Thermal magnetization of the spin-½ XY ferromagnet in a field on the chain of linked triangles at T = 6

The infinite chain of linked triangles has sites A, B and C in each cell (x). The bonds are A–B, A–C, A–C(−1), B–C and their translates, where a bare letter means cell 0. Each site has Pauli matrices X, Y, Z, and H is the sum of −XᵢXⱼ − YᵢYⱼ over bonds and −3 Zᵢ over sites. Bound ⟨Z₁⟩, where spin 1 is on A, in any equilibrium state at temperature T = 6 that has all of H's symmetries.

Bounds are rounded outwards (lower ones down, upper ones up), unless marked "about". Gaps come from the printed numbers.

In equilibrium no local operator a can lower the free energy, which gives the energy–entropy balance ⟨a†[H,a]⟩/T ≥ ⟨a†a⟩ ln(⟨a†a⟩/⟨aa†⟩). The right side is convex, and so at least its tangent (1 + t)⟨a†a⟩ − c⟨aa†⟩ whenever c ≥ eᵗ.

Number the nearby sites 2 = B, 3 = C, 4 = C(−1). Then [H, X₁] = 2iZ₁Y₂ + 2iZ₁Y₃ + 2iZ₁Y₄ − 6iY₁ and [H, Z₁] = 2iY₁X₂ − 2iX₁Y₂ + 2iY₁X₃ − 2iX₁Y₃ + 2iY₁X₄ − 2iX₁Y₄, and so on. Symmetry, with complex conjugation, reduces the averages needed below to m₁ = ⟨Z₁⟩, m₂ = ⟨X₁X₂⟩, m₃ = ⟨X₁X₃⟩, m₄ = ⟨X₁X₄⟩, m₅ = ⟨Z₁Z₂⟩ and m₆ = ⟨X₂X₄⟩. Each inequality is scaled to whole numbers.

For a lower bound:
a = X₁ + iY₁ has ⟨a†a⟩ = 2 − 2m₁, ⟨aa†⟩ = 2 + 2m₁ and ⟨a†[H,a]⟩ = −12 + 12m₁ + 4m₂ + 4m₃ + 4m₄, and with t = −1/8, c = 23/26 gives −309 + 861m₁ + 104m₂ + 104m₃ + 104m₄ ≥ 0.
a = Z₂ + iX₁Y₂ − iY₁X₂ − Z₁ has ⟨a†a⟩ = 4 + 8m₂ − 4m₅, ⟨aa†⟩ = 4 − 8m₂ − 4m₅ and ⟨a†[H,a]⟩ = 16 + 48m₂ + 16m₃ + 8m₄ − 16m₅ + 8m₆, and with t = 3/2, c = 9/2 gives 8 − 36m₂ + 2m₃ + m₄ − 8m₅ + m₆ ≥ 0.
Added with weights 1, 3, these make −285 + 861m₁ − 4m₂ + 110m₃ + 107m₄ − 24m₅ + 3m₆ ≥ 0. As no m exceeds 1 in size, m₁ ≥ 37/861, about 0.043.

For an upper bound:
a = X₁ − iY₁ has ⟨a†a⟩ = 2 + 2m₁, ⟨aa†⟩ = 2 − 2m₁ and ⟨a†[H,a]⟩ = 12 + 12m₁ + 4m₂ + 4m₃ + 4m₄, and with t = 3/2, c = 9/2 gives 9 − 18m₁ + m₂ + m₃ + m₄ ≥ 0.
As no m exceeds 1 in size, m₁ ≤ 2/3.

Imposing this for every a on k connected sites, at 12 equally spaced t up to ±1.375, with stationarity and positive density matrices on k + 1 sites, is a semidefinite program. Gaps are relative to a 14-site cluster's uncertified 0.43.
k | shapes of k sites | unknown averages | m₁ ≥ | m₁ ≤ | gap | time
1 | 2 | 8 | 0.008 | 0.574 | 132% | 0.2 s
2 | 3 | 23 | 0.348 | 0.492 | 33% | 0.3 s
3 | 3 | 104 | 0.394 | 0.462 | 16% | 3 s

At k = 3, the range is [−1.000, 1.000] without the balance inequalities, [0.393, 0.744] with only the negative t, [0.293, 0.462] with only the positive t, and [0.392, 0.469] with four t up to ±1.125. Leaving out stationarity gives [0.386, 0.473]. At other temperatures, with the t spaced to suit, it is [0.121, 0.127] at T = 24, [0.229, 0.251] at T = 12, [0.554, 0.700] at T = 3 and [0.659, 0.858] at T = 3/2.